Which of these steps are valid? Checking proposed lower bounds for the ²P° energy of Fe¹⁷⁺

In Fe¹⁷⁺, N = 9 electrons move around a fixed nucleus of charge Z = 26. In atomic units their nonrelativistic Hamiltonian is H = Σ h_i + Σ 1/r_ij, with h = −½∇² − Z/r and the second sum over the 36 pairs. We bound E, the lowest energy with total spin S = 1/2, orbital angular momentum L = 1 and odd parity, in the continuum and not just in a basis set. H conserves those and the z components of S and L, so we fix them all. States and levels of H always mean those of this sector. Working is shown rounded, but the final bounds have been verified in interval arithmetic from the exact integrals. Bounds on E are rounded outwards, and other bounds may be too. Some working uses unrounded values, so its last digits may not match, and a number printed as zero may only be small.

Shells and pairs
The levels of h are −Z²/2n², which is −338 for the K shell (1s) and −84.5 for the L shell (2s and 2p). Call everything orthogonal to them external, or X. There h ≥ −Z²/18 = −37.6. The lowest occupation of the shells is K²L⁷, with a one-electron energy of −(15/8)Z² = −1267.5. Its only ²P° term comes from the configuration 1s² 2s² 2p⁵. Call it Φ. Here are the hydrogenic pair states, with the mean number of pairs that Φ has in each.
pair | number | ⟨r₁₂⟩ | ⟨1/r₁₂⟩
1s² ¹S | 1 | 0.08413 | 16.25
1s2s ¹S | 1 | 0.2373 | 6.027
1s2s ³S | 3 | 0.2408 | 4.886
1s2p ¹P° | 5/2 | 0.1965 | 6.757
1s2p ³P° | 15/2 | 0.2070 | 5.869
2s² ¹S | 1 | 0.3256 | 3.910
2s2p ¹P° | 5/2 | 0.2587 | 4.977
2s2p ³P° | 15/2 | 0.3425 | 3.453
2p² ¹S | 2/3 | 0.2628 | 5.637
2p² ³P | 6 | 0.2776 | 4.266
2p² ¹D | 10/3 | 0.2717 | 4.814
The pairs 2s² ¹S and 2p² ¹S have the same symmetry. The element between them is 0.07260 for r₁₂.

The upper bound
Summed over the pairs, the repulsion is 16.25 + 6.027 + 3·4.886 + (5/2)·6.757 + (15/2)·5.869 + 3.910 + (5/2)·4.977 + (15/2)·3.453 + (2/3)·5.637 + 6·4.266 + (10/3)·4.814 = 185.5, so the hydrogenic state has the energy −1082.0. With Z − q in place of Z in its orbitals, it has −(15/8)(Z² − q²) + 7.134(Z − q). That is least at q = 1.90, and gives E ≤ −1088.7. Hydrogenic orbitals with the separate charges 25.6 for 1s, 23.9 for 2s and 22.3 for 2p, made orthogonal in order of n, give E ≤ −1092.4.

A valid lower bound to start from
Bazley's inequality says that 1/r₁₂ ≥ Π(Π r₁₂ Π)⁻¹Π for any projector Π on pair states. For each pair we may choose Π according to where the other electrons are, since that commutes with everything that acts on the pair. Take Π to project on the KK, KL or LL pair states, whichever makes the number of K electrons 2. The resulting Hamiltonian conserves the occupation of the shells. With two K electrons, each pair within the K and L shells keeps a repulsion of 1/⟨r₁₂⟩. The exception is 2s² ¹S with 2p² ¹S, whose 2 × 2 matrix has to be inverted. That gives them 3.273 and 4.055, with −0.9044 between them. All other pairs keep nothing.

Φ keeps a repulsion of 11.89 + 4.214 + 3·4.152 + (5/2)·5.090 + (15/2)·4.831 + 3.273 + (5/2)·3.865 + (15/2)·2.919 + (2/3)·4.055 + 6·3.602 + (10/3)·3.681 = 148.9, which gives an energy of −1118.6. Each other occupation that occurs in the sector has a floor under its energy.
occupation | one-electron energy ≥ | lowest term | repulsion kept | floor
K²L⁶X | −1220.6 | 1s² 2s² 2p⁴ ³P | 118.1 | −1102.4
K²L⁵X² | −1173.6 | 1s² 2s² 2p³ ⁴S° | 90.9 | −1082.7
Of the remaining occupations that symmetry doesn't rule out, K²L⁴X³ has the lowest floor, −1059.1.
So −1118.6 ≤ E ≤ −1092.4. Here, as exercises, are some proposals for other steps that a proof might take. We set them knowing the answers, and any of them may be wrong on purpose. An operator inequality has to hold in every state, so one test function can refute it, but only an argument can confirm it.

Proposal 1
Keep part of the repulsion in all the other pair states too. With ψ = 1s2s ¹S, V = 1/r₁₂ and Q = 1 − |ψ⟩⟨ψ|, use V ≥ 3.49|ψ⟩⟨ψ| + 0.2QVQ.
Check: Bazley's loss Δ = 6.027 − 1/0.2373 = 1.81 is a Schur complement: it is what the coupling QVψ costs when all of QVQ is there to resist it. With only 0.8 of QVQ left, the cost is Δ/0.8 = 2.27, and it is reached by f = [1 + c(r₁₂ − ⟨r₁₂⟩)]ψ with c = 1/(0.8⟨r₁₂⟩) = 5.27. So ψ can keep up to 3.760, and the step is valid.

Proposal 2
For the pair state ψ = 1s2p ¹P°, use 1/r₁₂ ≥ w|ψ⟩⟨ψ| with w = ⟨1/r₁₂⟩⟨r₁₂⟩²/⟨r₁₂²⟩.
Check: Here w = 6.757·0.1965²/0.04717 = 5.53. The sharpest test is the function f = r₁₂ψ, for which the left side is ⟨f|1/r₁₂|f⟩ = ⟨r₁₂⟩ = 0.196 and the right side is w⟨r₁₂⟩² = 0.213. So the step is false. The most that ψ can keep this way is 1/0.1965 = 5.09.

Proposal 3
For ψ = 2p² ³P, raise Bazley's inequality to the power 3, which gives 1/r₁₂³ ≥ |ψ⟩⟨ψ|/⟨r₁₂⟩³.
Check: Powers above 1 needn't preserve an inequality between operators that don't commute. Test it on f = r₁₂³ψ. The left side is ⟨r₁₂³⟩ = 0.0320, and the right side is 0.0320²/0.278³ = 0.0480. So the step is false. The largest valid coefficient is 1/⟨r₁₂³⟩ = 31.2.

Proposal 4
Let μ and σ² be the mean and variance of H in Φ. Some level lies within σ of μ, so E ≥ μ − σ.
Check: Here μ = −1082.0 and σ² = 1174. The claim is E ≥ −1116.3. But the level within σ of μ needn't be the lowest, unless the second level is above μ + σ = −1047.7. What we have proved is that H is at least −1102.5 on the sector's states orthogonal to Φ, so by the min-max principle its second level is at least that. So the step is unproved. That floor isn't clearly above μ, so Temple's inequality is of no use.

Proposal 5
Give both ψ = 2s2p ¹P° and the excited pair ψ′ = 2s3p ¹P° some repulsion, with 1/r₁₂ ≥ 3.68|ψ⟩⟨ψ| + 1.8|ψ′⟩⟨ψ′|.
Check: The mean distances are 0.2587 and 0.5257, whose inverses are 3.87 and 1.90, so each term would be valid alone. But the two states have the same symmetry, and r₁₂ has an element of size 0.0327 between them. The sum is valid exactly if the 2 × 2 matrix of r₁₂ is at most diag(1/3.68, 1/1.8). The diagonal margins are 0.0130 and 0.0299, and their geometric mean, 0.0197, has to be at least that element. So the step is false. The second coefficient would have to come down to 1/(0.5257 + 0.0327²/0.0130) = 1.65.

Proposal 6
Turn a pair term into a one-electron term. If there are n 2p electrons, the number of pairs among them is at least 3.5n − 8.
Check: There are n(n − 1)/2 pairs. In Φ that is 10, against 9.5. Completing the square for any real n would need the constant 4²/2 = 8. But n is a whole number, and 3.5n − n(n − 1)/2 is then at most 8, which it reaches at n = 4. So the step is valid.